Is there a gap in a qubit chain with the moves 010 ↔ 100 and 101 ↔ 110?

Each site of an infinite chain has the states |0⟩, |1⟩, and H = Σhᵢ, where hᵢ acts on 3 consecutive sites as 2P₁ + P₂ + (1/2)P₃, with orthogonal projectors on
P₁: 2|010⟩ − |100⟩
P₂: |101⟩ + 3|110⟩
P₃: the span of |011⟩, |111⟩
Bound Δ, the infimum of the positive spectrum over all finite defects and domain walls between zero-energy states.

All bounds are rounded outwards (lower ones down, upper ones up). The percentage after “at least” comes from the printed bounds, and is rounded down.

The moves conserve the count N(1). Up to period 3, the repeating pattern on which no term acts is 0.

Upper bounds. H maps a finite defect in such patterns only to other shapes and positions of it, and any positive level among these is at least Δ (z is the Bloch phase per step, tried at ±1). A search of hundreds of defects for low levels gave this example:
- …000 1 000… only hops, in steps of 1. On it 5H = 10 − 4z − 4z⁻¹. At z = 1 this is 2/5.

On 4 sites, h₁+h₂ splits the strings on which it acts into connected classes:
0010 0100 1000: [[8,−4,0], [−4,10,−4], [0,−4,2]]/5, eigenvalues 0, 6/5, 14/5
0011: 1/2
0101 0110 1001: [[17,3,−8], [3,14,0], [−8,0,4]]/10, characteristic polynomial 100x³ − 350x² + 289x − 2, eigenvalues 0.00698, 1.32, 2.18
0111 (and 1 more with this spectrum): 1
1010 1100: [[17,−5], [−5,13]]/10, characteristic polynomial 25x² − 75x + 49, eigenvalues (15 − √29)/10, (15 + √29)/10
1011 1101 1110: [[6,3,0], [3,10,3], [0,3,14]]/10, characteristic polynomial (x − 1)(50x² − 100x + 33), eigenvalues (10 − √34)/10, 1, (10 + √34)/10

On 5 sites, h₁+h₂+h₃ has these classes:
00010 00100 01000 10000: [[8,−4,0,0], [−4,10,−4,0], [0,−4,10,−4], [0,0,−4,2]]/5, characteristic polynomial x(x − 2)(25x² − 100x + 68), eigenvalues 0, (10 − 4√2)/5, 2, (10 + 4√2)/5
00011: 1/2
00101 00110 01001 10001: [[17,3,−8,0], [3,14,0,0], [−8,0,20,−8], [0,0,−8,4]]/10, characteristic polynomial 500x⁴ − 2750x³ + 4625x² − 2420x + 4, eigenvalues 0.00166, 1.08, 1.57, 2.85
00111: 1
01010 01100 10010 10100 11000: [[33,−5,−8,0,0], [−5,18,0,0,0], [−8,0,20,−8,0], [0,0,−8,21,−5], [0,0,0,−5,13]]/10, eigenvalues 0.834, 1.37, 1.72, 2.71, …
01011 01101 01110 10011: [[22,3,0,−8], [3,15,3,0], [0,3,19,0], [−8,0,0,9]]/10, characteristic polynomial 2000x⁴ − 13000x³ + 29100x² − 25720x + 7089, eigenvalues 0.501, 1.31, 2.04, 2.65
01111 (and 1 more with this spectrum): 3/2
10101 10110 11001 11010 11100: [[18,3,−5,0,0], [3,15,0,3,0], [−5,0,13,0,0], [0,3,0,26,−5], [0,0,0,−5,18]]/10, eigenvalues 0.935, 1.35, 1.62, 2.19, …
10111 11011 11101 11110: [[11,3,0,0], [3,15,3,0], [0,3,15,3], [0,0,3,19]]/10, characteristic polynomial 400x⁴ − 2400x³ + 5228x² − 4884x + 1647, eigenvalues 0.893, 1.25, 1.75, 2.11

Lower bounds. Let εₘ be the least nonzero level of m consecutive terms with open ends. Terms more than 2 apart commute, so their products are ≥ 0, and ‖h‖ ≤ 2. Squaring the block and adding its translates, as Knabe did, then gives Δ ≥ (mεₘ − 2² × 2)/(m − 2), which no length below makes positive. A semidefinite program also finds a γ for which H² − γH splits into positive m-term pieces and positive distant products, so Δ ≥ γ.
m | largest matrix | εₘ ≥ | in the class of | unknowns in the program | γ | seconds
3 | 5 | 0.00165 | 00101 | 21 | 0.399999 | 0.05
4 | 9 | 0.000408 | 000101 | – | not run | 0.01
5 | 14 | 0.000101 | 0000101 | – | not run | 0.01
6 | 28 | 0.00002 | 00000101 | – | not run | 0.02
7 | 48 | 0.000006 | 000000101 | – | not run | 0.03
8 | 90 | 0.000001 | 0000000101 | – | not run | 0.05
9 | 165 | 0.0000003 | 00000000101 | – | not run | 0.1

A short certificate, checked exactly, is M = (3/4){h₁,h₂} + (1/4){h₂,h₃} + {h₁,h₃} + ΣᵢΣ_P aᵢ(P) g(P) Pᵢ ≥ 0, where h = Σg(P) P:
projector | g | a₁, a₂, a₃ | g − Σa
P₁ | 2 | 3/5, 4/5, 1/5 | 2/5
P₂ | 1 | 1/2, −1/7, 17/70 | 2/5
P₃ | 1/2 | −1/2, 1/2, 1/10 | 2/5
The anticommutators have total weight 1 at each distance up to 2, as in H², and farther terms commute and have products ≥ 0. So the translates of M add up to at most H² − (2/5)H, and Δ ≥ 2/5. On each class of connected states on which a term acts, M is
00010 00100 01000 10000: [[8,−12,4,0], [−12,42,−42,12], [4,−42,56,−18], [0,12,−18,6]]/25, characteristic polynomial x²(125x² − 560x + 276), eigenvalues 0 (×2), (56 − 2√439)/25, (56 + 2√439)/25
00011: 1/20
00101 00110 01001 10001: [[3876,645,−4536,1344], [645,1942,−168,0], [−4536,−168,6272,−2016], [1344,0,−2016,672]]/2800, eigenvalues 0.000204, 0.119, 0.724, 3.71
00111: 17/40
01010 01100 10010 10100 11000: [[18440,−4089,−8680,1792,0], [−4089,2342,1288,0,0], [−8680,1288,5152,−2464,−224], [1792,0,−2464,4732,−1680], [0,0,−224,−1680,2660]]/2800, eigenvalues 0.00468, 0.444, 0.853, 2.05, …
01011 01101 01110 10011: [[8010,1329,63,−3752], [1329,1304,1338,−504], [63,1338,4812,0], [−3752,−504,0,1932]]/2800, eigenvalues 0.0437, 0.242, 1.86, 3.59
01111 (and 1 more with this spectrum): 21/20
10101 10110 11001 11010 11100: [[3736,813,−1764,252,0], [813,2796,84,2898,−483], [−1764,84,2660,0,0], [252,2898,0,10446,−2962], [0,−483,0,−2962,2342]]/2800, eigenvalues 0.337, 0.471, 0.812, 1.83, …
10111 11011 11101 11110: [[1820,1638,189,0], [1638,4328,888,63], [189,888,1304,1338], [0,63,1338,4812]]/2800, eigenvalues 0.215, 0.396, 1.77, 2.00

The certificate meets the defect's level, so Δ = 2/5 exactly. The level ε₉ ≤ 0.0000004, with ≈0, ≈0, ≈0, ≈0, ≈0, <1, <1, 65, 35% of its energy on successive terms, lies at least 99% below Δ: the ends put it inside the bulk gap.